Stability against breakup of charges (+2, +2, −1, −1, −2) of masses (1, 1, 1, 1, 1) in a plane

Five point charges move in a continuous plane, with H = Σ pᵢ²/2mᵢ + Σᵢ<ⱼ qᵢqⱼ/rᵢⱼ and ħ = 1. Particles 1 to 5 have charges +2, +2, −1, −1, −2 and masses 1, 1, 1, 1, 1. E is the bottom of the spectrum, at zero total momentum, with identical particles symmetric in space. Labels such as 13 name groups of particles. Is there a bound state, and by how much?

All bounds are rounded outwards (lower ones down, upper ones up), with T rounded up. Percentages come from the printed numbers and, except the first trial function's, are rounded down.

By the HVZ theorem the continuum starts at the lowest breakup into two fragments. A trial energy proves binding only against lower bounds on those. A fragment with no attraction counts as 0, and a pair with attraction −g/r and ν = 1/mᵢ + 1/mⱼ has −2g²/ν. Triples are bounded below by a verified local energy (Barta) or by their pairs, and quadruples by a splitting into triples. Upper bounds come from Gaussians or from their own breakups. Rounded outwards:
13, 14, 23, 24: g = 2, ν = 2, energy −4
15, 25: g = 4, ν = 2, energy −16
123, 124: [−4.0088, −4.0000], not shown to be below its pair 13
125: [−18.0741, −17.9453], at least 12% below its pair 15
134, 234: [−6.0567, −6.0335], at least 50% below its pair 13
135, 145, 235, 245: [−16.0620, −16.0001], at least 6.2×10⁻⁴% below its pair 15
1234: [−9.1792, −8.0000]
1235, 1245: [−24.9291, −22.3236]
1345, 2345: [−16.0767, −16.0001]

The breakups, up to symmetry, are:
fragments | their charges | energy
1235 + 4 | +1, −1 | [−24.9291, −22.3236]
134 + 25 | 0, 0 | [−22.0567, −22.0335]
135 + 24 | −1, +1 | [−20.0620, −20.0001]
125 + 34 | +2, −2 | [−18.0741, −17.9453]
1345 + 2 | −2, +2 | [−16.0767, −16.0001]
1234 + 5 | +2, −2 | [−9.1792, −8.0000]
123 + 45 | +3, −3 | [−4.0088, −4.0000]
345 + 12 | −4, +4 | 0
The lowest is 1235 + 4. If the lowest breakup has oppositely charged fragments, their 1/r tail binds them. So it's enough to get below the breakups whose fragments aren't oppositely charged, which lie at or above −22.0567 (134 + 25). The fragments 1235 + 4 already do, so the system is bound whatever a trial function gives.

A first trial function is exp(−Σ aᵢⱼrᵢⱼ²), with a₁₃ = a₁₄ = a₂₃ = a₂₄ = 0.50, a₁₅ = a₂₅ = 2.7 and the rest zero. Its kinetic energy is Σaν ≈ (4 × 0.50 × 2 + 2 × 2.7 × 2) ≈ 14.80. Each ⟨1/r⟩ is √(2π/Ω), where Ω is the pair's resistance in a network of conductances aᵢⱼ: Ω₁₂ = 0.5405, Ω₁₃ = Ω₁₄ = Ω₂₃ = Ω₂₄ = 1.135, Ω₁₅ = Ω₂₅ = 0.3203, Ω₃₄ = 2.000, Ω₃₅ = Ω₄₅ = 1.185. The potential energy is 4 × 3.410 − 8 × 2.353 − 8 × 4.429 + 1.772 + 4 × 2.303 ≈ −29.63. The total, about −14.83, is 41% short of −24.9291.

Sums of such Gaussians, symmetrized and with every aᵢⱼ locally optimized as a random search adds terms, under a growing cap on their widths, give in ball arithmetic the upper bounds U. Margins are relative, and rounded down.
Gaussians | U | margin below −24.9291 | below −22.3236 (no proof) | seconds
1 | −18.67 | −25.2% | −16.4% | 0.04
4 | −22.94 | −7.98% | 2.76% | 0.2
12 | −24.27 | −2.65% | 8.71% | 1
35 | −24.5793 | −1.41% | 10.1% | 2.6
100 | −24.6390 | −1.17% | 10.3% | 7.7
300 | −24.6473 | −1.14% | 10.4% | 43

The system is bound, as argued above. But U doesn't get below −24.9291, so no least binding energy is proved. A separate splitting of H into triples gives E ≥ −30.813, so the binding energy is at most 8.49.

In the last trial state (⟨1/r⟩ is rounded so as to raise the energy, and ⟨r⟩ is uncertified):
pairs | qᵢqⱼ | ⟨1/r⟩ | ⟨r⟩ | ⟨r⟩ of the pair alone
12 | +4 | 2.7747 | 0.544 | –
13, 14, 23, 24 | −2 | 3.1246 | 0.615 | 0.500
15, 25 | −4 | 5.9038 | 0.376 | 0.250
34 | +1 | 2.0095 | 0.794 | –
35, 45 | +2 | 2.4563 | 0.658 | –
Its potential energy is thus V ≤ −49.293, and its kinetic energy is found to be T ≤ 6.0608/m₁ + 6.0608/m₂ + 1.8396/m₃ + 1.8396/m₄ + 8.8468/m₅. For other masses the same state, best dilated, gives E ≤ −V²/(4T). That proves binding if it's below each breakup whose fragments don't have opposite charges, since a 1/r tail binds any that do. For a fragment of three or more, lighter particles keep the lower bound, and ones f times as heavy at worst multiply it by f. For example:
change | T | E ≤ | those breakups ≥ | verdict
m₁ × 0.8 | 26.163 | −23.217 | −22.057 (134 + 25) | bound
m₁ × 1.25 | 23.436 | −25.919 | −23.835 (15 + 234) | bound
m₃ × 0.8 | 25.108 | −24.193 | −22.057 (134 + 25) | bound
m₃ × 1.25 | 24.280 | −25.018 | −23.571 (134 + 25) | bound
m₅ × 0.8 | 26.860 | −22.615 | −20.279 (134 + 25) | bound
m₅ × 1.25 | 22.879 | −26.550 | −23.835 (134 + 25) | bound
m₁ and m₂ × 0.8 | 27.678 | −21.947 | −20.279 (134 + 25) | bound
m₁ and m₂ × 1.25 | 22.224 | −27.333 | −25.349 (134 + 25) | bound
m₃ and m₄ × 0.8 | 25.568 | −23.758 | −22.057 (134 + 25) | bound
m₃ and m₄ × 1.25 | 23.912 | −25.403 | −23.571 (134 + 25) | bound